Two-electron density-matrix bounds for H₂PC⁻, (12e, 10o)

The model geometry is planar C2v, with these bond lengths in Å: C–P 1.63; each P–H 1.48. Angle: H1–P–H2 94°. H is the Coulomb Hamiltonian of 12 electrons in the 10 natural orbitals of a ¹A₁ CASSCF/cc-pVDZ solution, with 6 inner orbitals (4 a₁, 1 b₁, 1 b₂) kept full. This finite model is defined by its integrals in double precision, and its lower bounds say nothing about the continuum.

Orbitals (C2v labels; main atomic weights):
1 (a₁): σ(C–P, P–H); P 3s 49%, H 1s 28%
2 (b₂): σ(P–H); H 1s 49%, P 3p 46%
3 (a₁): σ(C–P); C 2s 53%, P 3p 35%
4 (a₁): σ(C–P); C 2p 55%, C 2s 13%, P 3p 12%
5 (b₂): in-plane π(C–P); C 2p 67%, H 1s 22%
6 (b₁): π(C–P); P 3p 74%, C 2p 26%
7 (b₁): π*(C–P); C 2p 73%, P 3p 26%
8 (a₁): σ*(C–P, P–H); P 3s 34%, H 1s 31%, C 2p 29%
9 (b₂): mixed; P 3p 42%, C 2p 29%
10 (a₁): σ*(C–P); P 3p 50%, H 1s 22%

The determinant Φ with occupations |2222220000⟩ lies at −379.5617 hartree. E is H's lowest singlet eigenvalue, in millihartree (mEh) from there, and −E will be called the correlation energy. How closely does each positivity condition bound E, and what does it forbid?

Energy bounds are rounded outwards (lower ones down, upper ones up). The gaps and percentages that follow come from the printed numbers, and are rounded down where marked ≥.

⟨H⟩ is linear in the one- and two-electron density matrices (the moments), so its minimum under conditions that every state obeys is a lower bound, here certified in interval arithmetic. The minimizing moments are called the optimum. With annihilators a, occupations n = a†a and their total N, ⟨B†B⟩ ≥ 0 for any linear combination B of monomials aa (D), a†a† (Q) or a†a (G). For aaa (T1) or a†aa (T2), the three-electron terms cancel in ⟨B†B + BB†⟩ ≥ 0. The moments are spin-invariant, and obey the sum rules ⟨X(N − 12)⟩ = ⟨XS_z⟩ = 0 for X = 1 or a†a. So the 12 electrons form 21 singlet and 45 triplet pairs, and the 8 holes 10 and 18. The 821 distinct moments fill blocks of these sizes.
operators | A₁ | A₂ | B₁ | B₂
D, Q, spin 0 | 24 | 6 | 10 | 15
D, Q, spin 1 | 14 | 6 | 10 | 15
G, spin 0 | 38 | 12 | 20 | 30
G, spin 1 | 38 | 12 | 20 | 30
T1, spin 1/2 | 105 | 60 | 70 | 95
T1, spin 3/2 | 30 | 30 | 26 | 34
T2, spin 1/2 | 320 | 180 | 212 | 288
T2, spin 3/2 | 135 | 90 | 96 | 129

H couples Φ by V = 138 mEh to a function with occupations |2222111010⟩ that lies Δ = 802 above it, so those two alone reach about Δ/2 − √(V² + Δ²/4) = −23. Full CI (3,644 ¹A₁ functions) gives a state Ψ with the leading weights |2222220000⟩ 0.902, |2222111010⟩ 0.012, |2222202000⟩ 0.011, |2221211100⟩ 0.011, |2221120110⟩ 0.010, |2222020020⟩ 0.0080 and occupations 1.992, 1.984, 1.981, 1.952, 1.945, 1.939, 0.075, 0.058, 0.057, 0.017. Ψ proves E ≤ −117.054 and is numerically exact, so a lower bound's gap to that is its own slack. Among cheaper upper bounds, CISD (104 functions) gives −105.2, CISDT (487 functions) gives −108.9 and CISDTQ (1,457 functions) gives −116.44.

In the ladder, Pauli caps each spin orbital at one electron. An eigenvalue is the least value of a condition's mean square over B with coefficients of norm 1, and the last column has those below −10⁻⁵ of the next two conditions, at each optimum.
conditions | E ≥ | gap | gap over −E | seconds | eigenvalues
D | −10270 | 10152.946 | 8674% | 0.9 | Q −4.8, G −29
D+Pauli | −7424 | 7306.946 | 6242% | 0.8 | Q −1.0, G −10
DQ | −1221 | 1103.946 | 943% | 1 | G −2.7, T1 −0.49
DG | −177.6 | 60.546 | 52% | 1.4 | Q −0.10, T1 −0.095
DQG | −141.3 | 24.246 | 21% | 1.5 | T1 −0.010, T2 −0.018
DQG+T1 | −132.07 | 15.016 | 13% | 2.9 | T2 −0.0071
DQG+T2 | −118.173 | 1.119 | 0.96% | 22 | –
DQG+T1+T2 | −118.173 | 1.119 | 0.96% | 25 | –

D alone lets orbital 1 [σ(C–P, P–H)] hold 5.43 electrons, and Pauli closes 28% of the D gap.

The D+Pauli optimum violates Q, for example on orbitals 1 [σ(C–P, P–H)] and 2 [σ(P–H)]. For B = a†₁↑a†₂↓, B†B = (1−n₁↑)(1−n₂↓) = 1 − n₁↑ − n₂↓ + n₁↑n₂↓ has the mean 0.001 in Ψ, but −0.942 in that optimum. In all, Q closes 85% of the D+Pauli gap. Imposing this inequality alone gives E ≥ −7307, or 1.9% of the gain from Q. All of Q on these 2 orbitals gives E ≥ −7193, or 3.7% of that gain.

The DQ optimum violates G, for example on orbitals 6 [π(C–P)] and 7 [π*(C–P)]. For B = a†₆↑a₇↑, B†B = (1−n₆↑)n₇↑ = n₇↑ − n₆↑n₇↑ has the mean 0.027 in Ψ, but −0.697 in that optimum. In all, G closes 98% of the DQ gap. Imposing this inequality alone gives E ≥ −1204, or 1.6% of the gain from G. All of G on these 2 orbitals gives E ≥ −1188, or 3.1% of that gain.

The DG optimum violates Q, for example on orbitals 6 [π(C–P)] and 7 [π*(C–P)]. Take B₁ = a†₇↑a†₇↓ and B₂ = a†₆↑a†₆↓.
rounded mean of | Ψ | DG
B₁†B₁ = (1−n₇↑)(1−n₇↓) = 1 − n₇↑ − n₇↓ + n₇↑n₇↓ | 0.947 | 0.917
B₂†B₂ = (1−n₆↑)(1−n₆↓) = 1 − n₆↑ − n₆↓ + n₆↑n₆↓ | 0.016 | 0.006
B₁†B₂ = a₇↓a₇↑a†₆↑a†₆↓ = a†₆↑a†₆↓a₇↓a₇↑ | −0.109 | −0.150
In the last column the cross term's size exceeds the Cauchy–Schwarz limit √(0.917×0.006) = 0.074. For B = B₁ + 4B₂, ⟨B†B⟩ = 0.917 + 16×0.006 − 8×0.150 = −0.187, against 0.331 in Ψ. In all, Q closes 60% of the DG gap. Imposing this 2×2 block alone gives E ≥ −177.2, or 1.1% of the gain from Q. All of Q on these 2 orbitals gives E ≥ −177.0, or 1.7% of that gain.

The DQG optimum violates T1, for example on orbitals 4 [σ(C–P)], 5 [in-plane π(C–P)] and 9 [mixed]. For B = a₉↑a₅↑a₄↑ (braces are anticommutators), {B†, B} = n₄↑n₅↑n₉↑ + (1−n₄↑)(1−n₅↑)(1−n₉↑) = 1 − n₄↑ − n₅↑ − n₉↑ + n₄↑n₅↑ + n₄↑n₉↑ + n₅↑n₉↑ has the mean 0.004 in Ψ, but −0.003 in that optimum. In all, T1 closes 38% of the DQG gap. Imposing this inequality alone gains next to nothing. All of T1 on these 3 orbitals gains next to nothing.

The DQG optimum violates T2, for example on orbitals 4 [σ(C–P)], 5 [in-plane π(C–P)], 8 [σ*(C–P, P–H)] and 9 [mixed]. Take B₁ = a†₉↓a₉↑a₄↑ and B₂ = a†₈↓a₉↑a₅↑.
rounded mean of | Ψ | DQG
{B₁†, B₁} = n₄↑n₉↑(1−n₉↓) + (1−n₄↑)(1−n₉↑)n₉↓ = n₉↓ + n₄↑n₉↑ − n₄↑n₉↓ − n₉↑n₉↓ | 0.0175 | 0.0144
{B₂†, B₂} = n₅↑(1−n₈↓)n₉↑ + (1−n₅↑)n₈↓(1−n₉↑) | 0.0073 | −0.0003
{B₁†, B₂} = −[n₉↑ + (1−n₉↑)]a†₄↑a†₈↓a₉↓a₅↑ = −a†₄↑a†₈↓a₉↓a₅↑ | −0.0044 | −0.0069
The last column's −0.0003 for B₂ is already impossible, and the cross term makes it worse. For B = B₁ + 2B₂, ⟨B†B + BB†⟩ = 0.0144 − 4×0.0003 − 4×0.0069 = −0.0144, against 0.0291 in Ψ. In all, T2 closes 95% of the DQG gap. Imposing this 2×2 block alone gains next to nothing. All of T2 on these 4 orbitals gives E ≥ −141.1, or 0.9% of the gain from T2.

The DQG+T1 optimum violates T2, for example on orbitals 6 [π(C–P)], 7 [π*(C–P)], 8 [σ*(C–P, P–H)], 9 [mixed] and 10 [σ*(C–P)]. Take B₁ = a†₈↓a₈↑a₇↑, B₂ = a†₉↓a₉↑a₇↑, B₃ = a†₁₀↓a₁₀↑a₇↑ and B₄ = a†₆↓a₇↑a₆↑.
rounded mean of | Ψ | DQG+T1
{B₁†, B₁} = n₇↑n₈↑(1−n₈↓) + (1−n₇↑)(1−n₈↑)n₈↓ = n₈↓ + n₇↑n₈↑ − n₇↑n₈↓ − n₈↑n₈↓ | 0.0132 | 0.0116
{B₂†, B₂} = n₇↑n₉↑(1−n₉↓) + (1−n₇↑)(1−n₉↑)n₉↓ | 0.0133 | 0.0101
{B₃†, B₃} = n₇↑n₁₀↑(1−n₁₀↓) + (1−n₇↑)(1−n₁₀↑)n₁₀↓ | 0.0056 | 0.0046
{B₄†, B₄} = n₆↑(1−n₆↓)n₇↑ + (1−n₆↑)n₆↓(1−n₇↑) | 0.0034 | 0.0045
{B₁†, B₂} = [n₇↑ + (1−n₇↑)]a†₈↑a†₉↓a₉↑a₈↓ = a†₈↑a†₉↓a₉↑a₈↓ | −0.0040 | −0.0048
{B₁†, B₃} = [n₇↑ + (1−n₇↑)]a†₈↑a†₁₀↓a₁₀↑a₈↓ = a†₈↑a†₁₀↓a₁₀↑a₈↓ | −0.0024 | −0.0026
{B₁†, B₄} = −[n₇↑ + (1−n₇↑)]a†₆↓a†₈↑a₈↓a₆↑ = −a†₆↓a†₈↑a₈↓a₆↑ | −0.0015 | −0.0027
{B₂†, B₃} = [n₇↑ + (1−n₇↑)]a†₉↑a†₁₀↓a₁₀↑a₉↓ = a†₉↑a†₁₀↓a₁₀↑a₉↓ | −0.0013 | −0.0021
{B₂†, B₄} = −[n₇↑ + (1−n₇↑)]a†₆↓a†₉↑a₉↓a₆↑ = −a†₆↓a†₉↑a₉↓a₆↑ | −0.0017 | −0.0041
{B₃†, B₄} = −[n₇↑ + (1−n₇↑)]a†₆↓a†₁₀↑a₁₀↓a₆↑ = −a†₆↓a†₁₀↑a₁₀↓a₆↑ | −0.0004 | −0.0013
For B = B₁ + B₂ + B₃ + B₄, the last column gives ⟨B†B + BB†⟩ = 0.0116 + 0.0101 + 0.0046 + 0.0045 − 2×0.0048 − 2×0.0026 − 2×0.0027 − 2×0.0021 − 2×0.0041 − 2×0.0013 = −0.0044, against 0.0129 in Ψ. In all, T2 closes 93% of the DQG+T1 gap. Imposing this 4×4 block alone gives E ≥ −131.99, or 0.6% of the gain from T2. All of T2 on these 5 orbitals gives E ≥ −131.93, or 1.0% of that gain.

The optima's moments, here and above, are uncertified. In this selection, n with no arrow counts both spins, and S is an orbital's spin.
rounded mean of | Ψ | DQG+T1+T2 | DQG+T1 | DQG | DQ
n₁ | 1.992 | 1.991 | 1.988 | 1.985 | 1.858
n₂ | 1.984 | 1.984 | 1.980 | 1.976 | 1.689
n₃ | 1.981 | 1.980 | 1.977 | 1.974 | 1.151
n₄ | 1.952 | 1.951 | 1.943 | 1.941 | 1.098
n₅ | 1.945 | 1.943 | 1.927 | 1.927 | 1.184
n₆ | 1.939 | 1.937 | 1.928 | 1.924 | 1.167
n₇ | 0.075 | 0.078 | 0.096 | 0.107 | 0.996
n₈ | 0.058 | 0.060 | 0.072 | 0.068 | 1.020
n₉ | 0.057 | 0.059 | 0.066 | 0.071 | 0.999
n₁₀ | 0.017 | 0.018 | 0.023 | 0.026 | 0.838
a†₇↑a†₇↓a₆↓a₆↑ | −0.109 | −0.110 | −0.119 | −0.124 | −0.631
a†₉↑a†₉↓a₅↓a₅↑ | −0.093 | −0.095 | −0.101 | −0.107 | −0.685
a†₈↑a†₈↓a₄↓a₄↑ | −0.063 | −0.063 | −0.064 | −0.066 | 0.261
S₆·S₇ | −0.017 | −0.018 | −0.018 | −0.017 | 0.518
S₅·S₉ | −0.016 | −0.016 | −0.016 | −0.017 | 0.641

So −118.173 ≤ E ≤ −117.054. CISD provably holds at least 105.2/141.3 ≥ 74.4% of the correlation energy by DQG, and 105.2/118.173 ≥ 89.0% by DQG+T1+T2.